Temple's bound by hand for the lowest S level of charges −1, −2, +4 with masses 4, 1, ∞

Particles 1, 2 and 3 have charges −1, −2, +4 and masses 4, 1, ∞, and move in continuous space. With ħ = 1,
H = p₁²/8 + p₂²/2 − 4/r₁ − 8/r₂ + 2/r₁₂,
where r₁ and r₂ are measured from particle 3.
The S sector has L = 0 and even parity. Its continuum starts at E∞ = −32, the 1s energy of the pair (1, 3). The pair (2, 3) has the same energy. Enclose its lowest level E₁ with a single exponential, relative to the binding energy B = E∞ − E₁.

Bounds are rounded outwards (lower ones down, upper ones up). Gaps and the final percentages come from the printed numbers.

The next level. Removing the positive term 2/r₁₂ lowers the first levels to −64 (1s1s), −40 (1s2s), −40 (2s1s) and −320/9 (1s3s). On 1s1s, 1s2s and 2s1s, r₁₂ has the matrix D ≈ [0.2141, −0.06487, −0.02101; −0.06487, 0.7573, −0.003211; −0.02101, −0.003211, 0.4238], and by Cauchy–Schwarz 1/r₁₂ is at least the operator that is D⁻¹ on them and 0 elsewhere (Bazley's projection). Adding 2D⁻¹ to their energies gives [−54.36, 0.83, 0.48; 0.83, −37.29, 0.06; 0.48, 0.06, −35.26], with eigenvalues −54.41, −37.25 and −35.24. 1s3s and the higher states stay put, so, rounding down, E₂ ≥ −37.3. With no level in between, (H − E₁)(H + 37.3) ≥ 0, which is Temple's E₁ ≥ ⟨H⟩ − σ²/(−37.3 − ⟨H⟩) for a state with ⟨H⟩ < −37.3 and variance σ².

An uncorrelated function. Take φ = exp(−16r₁ − 7r₂), with θᵢ the angle at particle i:
Hφ/φ = −56.5 − 1/r₂ + 2/r₁₂.
Here ⟨1/r₂⟩ = 7 and ⟨1/r₁₂⟩ = 71792/12167, so ⟨H⟩ ≈ −56.5000 − 7.0000 + 11.8011 = −51.6989, which rounds up to −51.698. Also ⟨1/r₁₂²⟩ ≈ 61.253, ⟨1/r₂²⟩ = 98 and ⟨1/(r₂r₁₂)⟩ = 30576/529. The covariances of 1/r₂ and 1/r₁₂ are
[49.00, 16.50; 16.50, 26.44].
Weighted by the coefficients in Hφ/φ, the diagonal gives 49.0 + 105.8 and the cross terms −66.0, so σ² ≈ 88.8. Subtracting 88.8/14.398 gives −57.87 ≤ E₁ ≤ −51.698.

A correlated function. Take φ = exp(−16r₁ − 8r₂ + 1.2r₁₂):
Hφ/φ = −64.9 + 0.5/r₁₂ + 4.8 cos θ₁ + 9.6 cos θ₂.
Here ⟨1/r₁₂⟩ ≈ 5.57313, ⟨cos θ₁⟩ ≈ 0.423320 and ⟨cos θ₂⟩ ≈ 0.846641, so ⟨H⟩ ≈ −64.90000 + 2.78657 + 2.03194 + 8.12775 = −51.95374, which rounds up to −51.9537. The covariances of 1/r₁₂, cos θ₁ and cos θ₂ are
[22.5, −0.267, −0.535; −0.267, 0.273, −0.0334; −0.535, −0.0334, 0.0754].
Weighted by the coefficients in Hφ/φ, the diagonal gives 5.63 + 6.29 + 6.95 and the cross terms −9.50, so σ² ≈ 9.37. Subtracting 9.37/14.6537 gives −52.594 ≤ E₁ ≤ −51.9537.

For scale, a separate calculation with 126 Hylleraas terms gives −52.06929 ≤ E₁ ≤ −52.06910, whose upper end gives B ≈ 20.1. These are several choices of exp(−αr₁ − βr₂ + γr₁₂), some tuned on a coarse grid:
choice | α, β, γ | E₁ ≤ | σ² | E₁ ≥ | gap/B
hydrogenic | 16, 8, 0 | −50.962 | 126.6 | −60.23 | 0.46
tuned for ⟨H⟩ at γ = 0 | 15.5, 6.5, 0 | −51.778 | 100.6 | −58.73 | 0.35
tuned for Temple at γ = 0 | 16, 7, 0 | −51.698 | 88.8 | −57.87 | 0.31
tuned for ⟨H⟩ | 15.5, 7.5, 0.9 | −52.008 | 17.5 | −53.198 | 0.059
tuned for Temple | 16, 8, 1.2 | −51.9537 | 9.37 | −52.594 | 0.032
exact cusps | 16, 8, 1.6 | −51.8806 | 17.42 | −53.076 | 0.059

One more term, ψ = (1 + t f) exp(−16r₁ − 8r₂ + 1.2r₁₂), with t chosen for the lower bound:
f | t | E₁ ≤ | σ² | E₁ ≥ | gap/B
r₁₂² | −0.49 | −51.887 | 9.18 | −52.517 | 0.031
r₁r₂ cos θ₃ | 2.3 | −51.9981 | 5.114 | −52.347 | 0.017
r₂² | 0.87 | −51.966 | 8.49 | −52.545 | 0.029
The table leaves out f = r₁₂, (r₁ − r₂)², r₁r₂, r₁, r₂ and (r₁₂ − r₂), each of which removes under 3% of the lower bound's error. For f = r₁r₂ cos θ₃, in Lehmann's form, E₁ ≥ −37.3 + ‖(H + 37.3)ψ‖²/⟨ψ|H + 37.3|ψ⟩ ≈ −37.3 − (224.105 − 3.25319t + 0.560620t²)/(14.6537 − 0.00209756t − 0.0103109t²), which at t = 2.3 is at least −52.347.

Measured from −52.06910, that function's upper bound is 0.35% of B higher and its lower bound 1.4% lower, against 59% without repulsion. Bazley's small matrix itself gives E₁ ≥ −54.5, which is 12% lower.